An electron in a layer with a magnetic field and Robin walls: Temple and Lehmann bounds

In effective atomic units, H = −½ d²/dz² + 0.125z² acts in the 1D continuum region 0 < z < 2, with ∂ψ/∂z = −½ψ at z = 0 and ∂ψ/∂z = −½ψ at z = 2. A magnetic field B = 0.5 lies in the plane of the walls, and the momentum along them centres its parabola at z = 0. Enclose E, the second level.

Bounds, including intermediate ones, are rounded outwards (lower ones down, upper ones up). Gaps and percentages come from the printed numbers.

If E < ρ ≤ E₃, the third level, then (H − E)(H − ρ) ≥ 0. That gives Temple's E ≥ ⟨H⟩ − variance/(ρ − ⟨H⟩) whenever ⟨H⟩ < ρ. Since 0.125z² ≥ 0, and the third level without it is at least 4.934, E₃ ≥ 4.934. Rounding down, take ρ = 4.9.

Put z = 2x and write ψ = f(x). On 0 < x < 1,
  Hf = [−f″ + 4x² f]/8.
The measure is dx, and f needs f′(0) = −f(0) and f′(1) = −f(1). The first three basis functions are
  f₁ = 3 − 3x + x²,  Hf₁ = −1/4 + (3/2)x² − (3/2)x³ + ½x⁴
  f₂ = 4x² − 3x³,  Hf₂ = −1 + (9/4)x + 2x⁴ − (3/2)x⁵
  f₃ = 5x³ − 4x⁴,  Hf₃ = −(15/4)x + 6x² + (5/2)x⁵ − 2x⁶
i, j | ⟨fᵢ, fⱼ⟩ | ⟨fᵢ, Hfⱼ⟩ | ⟨Hfᵢ, Hfⱼ⟩
1, 1 | 37/10 | −23/168 | 131/5040
1, 2 | 17/20 | 19/420 | 1219/10080
2, 2 | 17/35 | 193/420 | 40039/55440
1, 3 | 257/420 | 31/630 | 653/5280
2, 3 | 17/42 | 77/180 | 170/231
3, 3 | 22/63 | 1213/2772 | 76861/80080

The 2×2 secular equation 126378ε² − 183084ε − 7639 = 0 has roots −0.040586 and 1.4893 (rounded up), so E ≤ 1.4893. Lehmann's vector, which maximizes the Temple bound, is near
  f = 3f₁ − 14f₂ = 9 − 9x − 53x² + 42x³,
  Hf = 53/4 − (63/2)x + (9/2)x² − (9/2)x³ − (53/2)x⁴ + 21x⁵,
with ⟨H⟩ = 71429/47964 ≈ 1.48922 and variance 0.08743. Subtracting 0.08743/3.411 ≈ 0.02563 gives E ≥ 1.4635.
The 3×3 secular equation ε³ − 6.64423ε² + 7.40925ε + 0.311732 ≈ 0 has roots −0.040587, 1.4740 and 5.2109 (rounded up), so E ≤ 1.4740. Lehmann's vector is near
  f = 9f₁ − 54f₂ + 17f₃ = 27 − 27x − 207x² + 247x³ − 68x⁴,
  Hf = 207/4 − (741/4)x + (231/2)x² − (27/2)x³ − (207/2)x⁴ + (247/2)x⁵ − 34x⁶,
with ⟨H⟩ ≈ 1.474098 and variance 0.02213. Subtracting 0.02213/3.426 ≈ 0.006459 gives E ≥ 1.46763.

More polynomials close the gap, which is given relative to Δ = E₃ − E ≈ 3.65:
functions | Ritz upper | Temple with Ritz's vector | Lehmann lower | gap/Δ | seconds
2 | 1.490 | 1.463 | 1.463 | 0.0074 | 0.002
3 | 1.4740 | 1.4676 | 1.4677 | 0.0017 | 0.004
4 | 1.47213 | 1.47168 | 1.47190 | 6.3e-5 | 0.005
5 | 1.472061 | 1.472044 | 1.472047 | 3.8e-6 | 0.007
7 | 1.4720595440 | 1.4720595338 | 1.4720595360 | 2.2e-9 | 0.01

The lower bound that each floor gives, with three functions (the last is min Hψ/ψ for a polynomial with two nodes):
floor | ρ | Lehmann
potential's minimum | 4.934 | 1.46779
local energy | 5.12 | 1.46812
At ρ = 4.9, raising the lower bound from 1.4677 to 1.4720595360 closes 69% of the 3-function gap.

Local-energy bounds on the same level as the outer wall moves:
outer wall's z | lower | upper
1.4 | 2.6281 | 2.6282
1.8 | 1.7129 | 1.7130
2 | 1.4720 | 1.4721
2.6 | 1.1446 | 1.1447